Bounds from concavity in the Hubbard model with correlated hopping on a chain with four-rings and five sites per cell at n = 17/10

Spin-½ electrons move on an infinite one-dimensional lattice with sites A, B, C, D and E in each cell. Each cell's bonds, with the far end's cell offset in brackets, are of four types:
  α: A–D, B–E(1)
  β: A–E, B–D(1)
  γ: B–E, A–D(1)
  δ: C–D, C–E
Coordination numbers are 3 for A and B, 2 for C, and 4 for D and E.

  H = Σ_bonds [−t T_ij + κ(X_ij + X_ji)] + Σ_sites U d_i,

with T_ij = Σ_σ (c†_iσ c_jσ + h.c.), n_i = n_i↑ + n_i↓, d_i = n_i↑ n_i↓ and X_ij = Σ_σ (c†_iσ c_jσ + h.c.) n_i,−σ. Here t = 1, κ = −0.5 and U = 4. There are n = 17/10 electrons per site, or 17/2 per cell, and e is the ground-state energy per site. What do energy bounds at other values of U prove about w = ⟨∂H/∂U⟩ per site, in any ground state at U = 4?

Bounds on e and w are rounded outwards (lower ones down, upper ones up). Gaps come from the printed numbers.

Here w = 0.4⟨d_i on A and B⟩ + 0.2⟨d_i on C⟩ + 0.4⟨d_i on D and E⟩, averaged over equivalent terms. The ground state at U = 4 is a trial state at any other U, so e(U) ≤ e(4) + (U − 4)w. A lower bound at a larger U therefore limits w from below, and one at a smaller U from above.

Lower bounds come from Anderson's argument. In a symmetry-averaged state equivalent terms have equal means, so one cell of H − μ Σ n_i has the same mean as any cluster operator h with the same total coefficient for each type of term. That mean is at least the lowest level of h over all particle numbers, or the sum of these if several clusters share h. The equivalent sites are A ~ B and D ~ E. The coefficients are optimized on the sites A0 D0 E0 D1 (I) and A0 C0 D0 E0 (II), and then on A0 B0 E0 A1 C1 D1 E1, there with T_ij and S_i·S_j allowed on further pairs (S_i the spin at i), in 2 s a point. Sites are named by position, so B1 is site B of cell 1. Upper bounds are from matrix-product states of bond dimension up to 56. The gap between the two is given relative to the energy that the upper bound gains over uncorrelated sites, filled at random so as to minimize just the on-site terms.

At U = 4, with sites numbered from 1 as listed, the coefficients on four sites, at μ = 8.6, round to
  h on I = −1.51 T_12 − 1.51 T_13 − 2 T_14 − 1.64 X_12 − 0.32 X_21 − 0.95 X_13 − 1.01 X_31 − X_14 − X_41 + 4.47 d_1 + 4.31 d_2 + 2.15 d_3 + 2.46 d_4 − 13.03 n_1 − 6.22 n_2 − 4.04 n_3 − 4.82 n_4.
  h on II = −0.49 T_13 − 0.49 T_14 − 1.34 T_23 − 0.66 T_24 + 0.64 X_13 − 0.68 X_31 − 0.05 X_14 + 0.01 X_41 − 0.98 X_23 − 0.02 X_24 − 0.06 X_32 − 0.94 X_42 + 3.53 d_1 + 4 d_2 − 0.78 d_3 − 0.14 d_4 − 4.17 n_1 − 8.6 n_2 − 1.04 n_3 − 1.08 n_4.
With 0, 1, 2, … electrons the lowest levels are about 0.00, −13.99, −27.69, −33.36, −38.01, −41.92, −44.627, −44.629, −42.83 on I; 0.00, −8.89, −15.44, −19.71, −21.53, −22.71, −23.694, −23.694, −23.17 on II. The proved minima give e ≥ [−44.6286 − 23.6940 + 8.6 × 8.5]/5 ≥ 0.955.

At U = 8, the coefficients on four sites, at μ = 12.2, round to
  h on I = −2.39 T_12 − 2.32 T_13 − 2 T_14 − 1.15 X_12 − 0.04 X_21 − 0.8 X_13 − 0.44 X_31 − X_14 − X_41 + 13.79 d_1 + 8.05 d_2 + 6.42 d_3 + 4.34 d_4 − 22.02 n_1 − 9.92 n_2 − 8.28 n_3 − 6.56 n_4.
  h on II = 0.39 T_13 + 0.32 T_14 − 1.19 T_23 − 0.81 T_24 + 0.15 X_13 − 0.96 X_31 − 0.2 X_14 − 0.56 X_41 − 0.96 X_23 − 0.04 X_24 − 0.06 X_32 − 0.94 X_42 + 2.21 d_1 + 8 d_2 − 1.21 d_3 − 1.6 d_4 − 2.38 n_1 − 12.2 n_2 − 0.18 n_3 + 0.54 n_4.
The levels are about 0.00, −23.06, −39.12, −47.82, −55.08, −60.18, −63.007, −63.004, −60.96 on I; 0.00, −12.37, −18.29, −20.72, −21.28, −21.815, −21.805, −21.815, −21.04 on II. The proved minima give e ≥ [−63.0070 − 21.8147 + 12.2 × 8.5]/5 ≥ 3.775. A separate certificate, not shown, has less rounded coefficients, and its own minima over all particle numbers give 3.776.

The table's other lower bounds, including all those on 7 sites, come from separate certificates that are not shown. Unless stated otherwise, what follows uses the better lower bound in each row.
U | lower bound, 4 sites | lower bound, 7 sites | upper bound | uncorrelated sites | gap
0 | −1.879 | −1.783 | – | – | –
1 | −1.169 | −1.069 | – | – | –
2 | −0.460 | −0.357 | −0.192 | 1.400 | 10%
3 | 0.248 | 0.354 | – | – | –
4 | 0.955 | 1.063 | 1.228 | 2.800 | 10%
6 | 2.367 | 2.479 | – | – | –
8 | 3.776 | 3.891 | 4.056 | 5.600 | 11%
12 | 6.590 | 6.710 | – | – | –
16 | 9.399 | 9.523 | – | – | –

The chords from U = 4 are:
  to 0: w ≤ (1.228 + 1.783)/4 ≤ 0.753
  to 1: w ≤ (1.228 + 1.069)/3 ≤ 0.766
  to 2: w ≤ (1.228 + 0.357)/2 ≤ 0.793
  to 3: w ≤ (1.228 − 0.354) ≤ 0.874
  to 6: w ≥ (2.479 − 1.228)/2 ≥ 0.625
  to 8: w ≥ (3.891 − 1.228)/4 ≥ 0.665
  to 12: w ≥ (6.710 − 1.228)/8 ≥ 0.685
  to 16: w ≥ (9.523 − 1.228)/12 ≥ 0.691
So 0.691 ≤ w ≤ 0.753, from U = 16 and 0. The trial state has 0.709 (uncertified). With four sites the range is 0.680 to 0.777. The short chord to 6 is not the best, and over so small a step the gap 0.165 amounts to 0.083 in w.

At U = 2 the best chords go to 16 and 0: w ≥ (9.523 + 0.192)/14 ≥ 0.693 and w ≤ (−0.192 + 1.783)/2 ≤ 0.796, against 0.711 in the trial state.
At U = 8 the best chords go to 16 and 0: w ≥ (9.523 − 4.056)/8 ≥ 0.683 and w ≤ (4.056 + 1.783)/8 ≤ 0.730, against 0.705 in the trial state.
These two ranges overlap, so they do not prove that w changes at all. Concavity also fills in the table: e(5) is at least the average of 1.063 and 2.479, so at least 1.771, and at most 1.228 + 1 × (0.753) ≤ 1.981.